Necessary and sufficient conditions for the finite-range well 1 − r³ to bind

In the continuum in three dimensions, H = −∇² − g v(r) (ħ = 1, mass ½), with v(r) = 1 − r³ for r < 1 and v = 0 beyond. For angular momenta ℓ = 0, 1, 2, 4, 6, 7 and 12, bound the coupling at which the first bound state appears.

Bounds and their coefficients are rounded outwards (lower bounds down, sufficient couplings up). The table of lower bounds and the errors come from the printed numbers.

With t = ln r and λ = ℓ + ½, a sector binds exactly when some w(t), which stands for √r times the radial function, has ∫(w′² + λ²w²) dt < g∫q w² dt, where q = r²v. Hölder's inequality and the sharp Sobolev inequality on the line then require g^p I(p) ≥ C(2λ)^(2p−1), with I(p) = ∫q^p dt and C = p^p Γ(p)²/((p − 1)^(p−1) Γ(2p)) (Glaser–Martin–Grosse–Thirring). p = 1 is Bargmann's condition.

I(1) = ∫₀¹ [r − r⁴] dr = 1/2 − 1/5 = 3/10 = 0.3, so g ≥ 20λ/3
I(5/4) ≈ 0.197109, so g ≥ 9.4536λ^(6/5)
I(3/2) ≈ 0.133333, so g ≥ 9.7848λ^(4/3)
I(2) = ∫₀¹ [r³ − 2r⁶ + r⁹] dr = 1/4 − 2/7 + 1/10 = 9/140 ≈ 0.0642857, so g ≥ 9.1084λ^(3/2)
I(3) = ∫₀¹ [r⁵ − 3r⁸ + 3r¹¹ − r¹⁴] dr = 1/6 − 1/3 + 1/4 − 1/15 = 1/60 ≈ 0.0166667, so g ≥ 7.5595λ^(5/3)
I(4) = ∫₀¹ [r⁷ − 4r¹⁰ + 6r¹³ − 4r¹⁶ + r¹⁹] dr = 1/8 − 4/11 + 3/7 − 4/17 + 1/20 = 243/52360 ≈ 0.00464095, so g ≥ 6.5741λ^(7/4)
I(6) = ∫₀¹ [r¹¹ − 6r¹⁴ + 15r¹⁷ − 20r²⁰ + 15r²³ − 6r²⁶ + r²⁹] dr = 1/12 − 2/5 + 5/6 − 20/21 + 5/8 − 2/9 + 1/30 = 1/2520 ≈ 0.000396825, so g ≥ 5.5038λ^(11/6)
p → ∞ is Hardy's bound. q peaks at r ≈ 0.737, where dq/dr = 2r − 5r⁴ vanishes, and q ≤ 0.32574 gives g ≥ 3.0699λ².

The resulting lower bounds on g are:
ℓ | p = 1 | 5/4 | 3/2 | 2 | 3 | 4 | 6 | ∞
0 | 3.33 | 4.11 | 3.88 | 3.22 | 2.38 | 1.95 | 1.54 | 0.767
1 | 10.0 | 15.3 | 16.80 | 16.73 | 14.8 | 13.3 | 11.5 | 6.90
2 | 16.6 | 28.3 | 33.2 | 36.0 | 34.8 | 32.6 | 29.5 | 19.1
4 | 30.0 | 57.4 | 72.6 | 86.9 | 92.7 | 91.4 | 86.7 | 62.1
6 | 43.3 | 89.3 | 118 | 150 | 171.1 | 173.9 | 170.2 | 129
7 | 50.0 | 106 | 143 | 187 | 217.2 | 223.4 | 221.2 | 172
12 | 83.3 | 195 | 283 | 402 | 508 | 546 | 564.5 | 479

As v never rises, the s wave also needs √g ∫√v dr ≥ π/2 (Calogero–Cohn), and ∫√v dr ≈ 0.841309 gives g ≥ 3.48. Martin's s-wave condition is g² ∫v dr ∫r²v dr ≥ 1. Here ∫v dr = 1 − 1/4 = 3/4 = 0.75 and ∫r²v dr = 1/3 − 1/6 = 1/6 ≈ 0.166667, so g ≥ 2.82.

Any trial w gives a sufficient coupling, the left side's integral over the right's. Calogero's has a kink at r = R, and the Sobolev optimizers are smooth.
ℓ = 0: √min(r/R, R/r) with R = 0.61 gives 1/0.21647, or 4.62. √sech(ln(r/0.54)) gives (3π/8)/0.271802, or 4.34.
ℓ = 1: min(r/R, R/r)^(3/2) with R = 0.64 gives 3/0.13857, or 21.7. √sech(3 ln(r/0.61)) gives (9π/8)/0.198031, or 17.85.
ℓ = 2: min(r/R, R/r)^(5/2) with R = 0.67 gives 5/0.10119, or 49.5. sech(5 ln(r/0.63)/2) gives (20/3)/0.177540, or 37.56.
ℓ = 4: min(r/R, R/r)^(9/2) with R = 0.7 gives 9/0.064847, or 138.8. sech²(9 ln(r/0.65)/4) gives (72/5)/0.150750, or 95.53.
ℓ = 6: min(r/R, R/r)^(13/2) with R = 0.71 gives 13/0.047255, or 276. sech³(13 ln(r/0.67)/6) gives (832/35)/0.133557, or 178.0.
ℓ = 7: min(r/R, R/r)^(15/2) with R = 0.72 gives 15/0.041514, or 362. sech³(5 ln(r/0.68)/2) gives (192/7)/0.120246, or 228.2.
ℓ = 12: min(r/R, R/r)^(25/2) with R = 0.71 gives 25/0.025554, or 979. sech⁵(5 ln(r/0.7)/2) gives (12800/231)/0.0970712, or 570.9.

A validated node count gives the true thresholds, and relative errors are measured from the middle of its interval. The table has them for the better upper bound and for the best finite p above. Its last columns share out the latter's loss, unless that is negligible, between the two inequalities, in the true state (uncertified).
ℓ | between | upper bound's error | p | its error | Hölder's share | Sobolev's
0 | 4.221 and 4.222 | 2.8% | 5/4 | 2.6% | 88% | 12%
1 | 17.610 and 17.611 | 1.4% | 3/2 | 4.6% | 79% | 21%
2 | 37.252 and 37.253 | 0.83% | 2 | 3.4% | 81% | 19%
4 | 94.864 and 94.865 | 0.70% | 3 | 2.3% | 78% | 22%
6 | 176.78 and 176.79 | 0.69% | 4 | 1.6% | 74% | 26%
7 | 226.87 and 226.88 | 0.58% | 4 | 1.5% | 74% | 26%
12 | 568.86 and 568.87 | 0.36% | 6 | 0.77% | 70% | 30%